Rydberg blockade on a 39-site patch of the triangular lattice, at detuning Δ = 1.5

39 atoms sit on a triangular grid of spacing 1 (dots are empty):
   .   1   2   .   .   .   .   .
 .   3   4   5   6   .   .   .
   .   7   8   9  10  11  12  13
14  15  16  17  18  19  20  21
   .  22  23  24  25  26  27  28
 .  29  30  31  32  33  34   .
   .  35  36  37  38  39   .   .
A radius of 1.9 blockades 165 pairs. No such pair may be doubly excited. In units of half the Rabi frequency, H = −Σ σˣᵢ − Δk on the allowed configurations, where k counts excited atoms and Δ = 1.5. Bound the lowest energy E₀.

Bounds, including those on Hψ/ψ, ⟨k⟩ and the cliques' levels, are rounded outwards (lower ones down, upper ones up). Widths come from the printed bounds.

Keeping the blockade only inside the cliques {1,2,3,4}, {5,6,9,10}, {7,14,15,22}, {8,16,17,23}, {11,12}, {13,20,21,28}, {18,19,24,25}, {26,27,33,34}, {29,30,35,36}, {31,32,37,38}, {39} enlarges the space, which can only lower the energy. Each clique is then a superatom whose drive grows as √size, with lowest level −(1.5 + √(2.25 + 4×4))/2 > −2.887, −(1.5 + √(2.25 + 4×2))/2 > −2.351 and −(1.5 + √(2.25 + 4×1))/2 = −2, so E₀ ≥ −9×2.887 − 2.351 − 2 = −30.334.

Off-diagonal elements are ≤ 0, so E₀ ≥ min Hψ/ψ for any ψ > 0 (Barta). The N(k) configurations with k excitations leave at most F(k) atoms free to be excited. Take ψ = 0.78ᵏ. Then Hψ/ψ (last column) is lowest for an excited set that leaves the most free:
k | N | such a set | F | −k/0.78 − 1.5k − 0.78F ≥
0 | 1 | {} | 39 | −30.42
1 | 39 | {14} | 35 | −30.09
2 | 576 | {1,14} | 30 | −28.97
3 | 4159 | {12,14,28} | 26 | −28.63
4 | 15,902 | {11,13,27,39} | 22 | −28.29
5 | 32,963 | {3,5,14,16,29} | 18 | −27.96
6 | 37,023 | {11,13,25,27,37,39} | 15 | −28.4
7 | 22,425 | {11,13,25,27,35,37,39} | 12 | −28.84
8 | 7384 | {11,13,14,25,27,35,37,39} | 9 | −29.28
9 | 1304 | {11,13,14,23,25,27,35,37,39} | 6 | −29.72
10 | 125 | {9,11,13,14,23,25,27,35,37,39} | 3 | −30.17
11 | 7 | {1,9,11,13,14,23,25,27,35,37,39} | 0 | −30.61
So this ψ gives E₀ ≥ −30.61. From above, ψ = 1ᵏ weights the rows by N×1ᵏ ≈ 1, 39, 576, 4159, 15,902, 32,963, 37,023, 22,425, 7384, 1304, 125, 7. The unrounded weights give ⟨k⟩ ≥ 5.687, so E₀ ≤ −(1.5 + 2/1)⟨k⟩ ≤ −19.90.

Now let ψ be any function of k. Barta gives E₀ ≥ −29.04 if every ratio r(k) = ψ(k+1)/ψ(k) has F(k)r(k) ≤ 29.04 − 1.5k − k/r(k−1). Rounding each down:
  r(0) = 29.04/39 → 0.7446
  r(1) = (29.04 − 1.5 − 1/0.7446)/35 → 0.7484
  r(2) = (29.04 − 3 − 2/0.7484)/30 → 0.7789
  r(3) = (29.04 − 4.5 − 3/0.7789)/26 → 0.7957
  r(4) = (29.04 − 6 − 4/0.7957)/22 → 0.8187
  r(5) = (29.04 − 7.5 − 5/0.8187)/18 → 0.8573
  r(6) = (29.04 − 9 − 6/0.8573)/15 → 0.8694
  r(7) = (29.04 − 10.5 − 7/0.8694)/12 → 0.874
  r(8) = (29.04 − 12 − 8/0.874)/9 → 0.8762
  r(9) = (29.04 − 13.5 − 9/0.8762)/6 → 0.878
  r(10) = (29.04 − 15 − 10/0.878)/3 → 0.8834
and finally 29.04 − 16.5 − 11/0.8834 ≈ 0.088 ≥ 0. This is a tridiagonal eigenproblem with squared off-diagonals (k+1)F(k) = 39, 70, 90, 104, 110, 108, 105, 96, 81, 60, 33. Rayleigh's upper bound replaces F(k) by its mean (k+1)N(k+1)/N(k), giving 39, 2²×576/39 ≈ 59.1, 3²×4159/576 ≈ 65.0, 4²×15902/4159 ≈ 61.2, 5²×32963/15902 ≈ 51.8, 6²×37023/32963 ≈ 40.4, 7²×22425/37023 ≈ 29.7, 8²×7384/22425 ≈ 21.1, 9²×1304/7384 ≈ 14.3, 10²×125/1304 ≈ 9.59, 11²×7/125 ≈ 6.78.

Barta's and Rayleigh's bounds, each optimized separately, with parameters counted after symmetry and widths relative to the 6.5429 that driving provably gains below −16.5:
  ψ(k), from the two tridiagonal eigenvalues (11 parameters, 0.2 s): [−29.0378, −20.3087], 133%
  a factor per excited atom (39 parameters, 4 s): [−28.7146, −22.9514], 88%
  × a function of k (49 parameters, 4 s): [−26.4910, −22.9563], 54%
  × a factor per free atom (87 parameters, 18 s): [−23.8165, −23.0290], 12%
  eigenvector (all 121,908 configurations, 1 s): [−23.0430, −23.0429]

Elsewhere ψ(k) gives [−8.00, −6.98] at Δ = −4, [−19.33, −14.05] at Δ = 0, [−33.01, −24.72] at Δ = 2 and [−221.64, −220.33] at Δ = 20. For large Δ the ends approach −11Δ − 33/Δ and −11Δ − 6.78/Δ.